Barta's bound for the XXZ model on a 14-site fragment of the body-centred cubic lattice

For 14 spins 1/2, H = Σ (SᵢˣSⱼˣ + SᵢʸSⱼʸ + 2 SᵢᶻSⱼᶻ) over 24 bonds: 1–3, 1–4, 2–3, 2–4, 3–5, 3–6, 3–7, 3–8, 4–7, 4–8, 4–9, 4–10, 5–11, 6–11, 7–11, 7–12, 8–11, 8–12, 9–12, 10–12, 11–13, 11–14, 12–13, 12–14. Bound the lowest energy E with total Sᶻ = 3, and the step from E to the lowest energy with Sᶻ = 4.

Bounds are rounded outwards (lower ones down, upper ones up) unless marked “about”, and the stars' minima are rounded down. Errors and the step's range come from the printed bounds.

Rotating the sublattice {3,4,11,12} by π about z (Marshall) makes every exchange element −1/2, so E ≥ min Hψ/ψ for any ψ > 0 on the 1001 configurations with 4 spins down. If a counts antiparallel bonds, ψ = 1 has Hψ/ψ = 12 − 1.5a. As a is at most 24 and averages 24×2×4×10/(14×13) = 960/91, −24 ≤ E ≤ −3.824.

Take ψ = tᵃ with t = 1.39. Exchanging an antiparallel bond's spins adds −½t^(the change in a) to the diagonal energy. The worst configuration at each a:
a | configurations | down spins of the worst | Hψ/ψ
24 | 1 | {3,4,11,12} | −12 − ½(16t⁻⁶ + 8t⁻⁸) ≥ −13.397
18 | 16 | {3,4,9,11} | −6 − ½(t⁶ + t⁻² + 6t⁻⁴ + 10t⁻⁶) ≥ −11.362
16 | 28 | {3,4,7,11} | −4 − ½(t⁸ + 4t⁻² + 11t⁻⁴) ≥ −13.477
14 | 48 | {3,7,9,11} | −2 − ½(2t⁴ + 2t² + 6t⁻² + 4t⁻⁴) ≥ −9.754
12 | 274 | {4,7,8,11} | −½(4t⁴ + 8) ≥ −11.467
10 | 400 | {1,3,4,7} | 2 − ½(2t⁶ + 6 + 2t⁻²) ≥ −8.731
8 | 218 | {1,3,5,7} | 4 − ½(4t⁴ + 4t²) ≥ −7.331
6 | 16 | {1,2,3,5} | 6 − ½(t⁶ + 4t⁴ + t²) ≥ −6.039
So E ≥ −13.477. Raising t worsens the row a = 16, and lowering it a = 24. Numerically, those values of a hold 3.0% and 86% of the true state's weight.

For comparison, a star of d bonds with Sᶻ = m has its lowest level at −Δ/4 − ½√((d+1)²/4 + (Δ² − 1)m²) if |m| ≤ (d − 1)/2, where Δ = 2 is the zz coupling. Its polarized states, at Δd/4, lie higher. H is the sum of the stars of 6 bonds around {3,4,11,12}, with the minima −0.5 − ½√(3.5² + 3×2.5²), so E ≥ −4×3.284 = −13.136.

The eigenvector certifies −12.91994 ≤ E ≤ −12.91993. Barta's and Rayleigh's bounds, each optimized, with parameters counted after symmetry and errors relative to that upper end:
  tᵃ (1 parameter): −13.409 (3.8%) and −12.719 (1.6%)
  a factor per bond and site (4 parameters): −12.953 (0.26%) and −12.814 (0.82%)
  + pairs at distance 2 (9 parameters): −12.941 (0.16%) and −12.895 (0.19%)
  + all pairs (9 parameters): −12.941 (0.16%) and −12.895 (0.19%)
Rayleigh's best t is about 1.558, and at its unrounded value Barta's bound is about −23.1.

With 3 spins down, such functions give [−7.341, −7.2736]. So by them alone the step lies between −7.341 + 12.895 = 5.554 and −7.2736 + 12.941 = 5.6674. That sector's eigenvector certifies [−7.28214, −7.28213], and the two eigenvectors narrow the difference to [5.63779, 5.63781].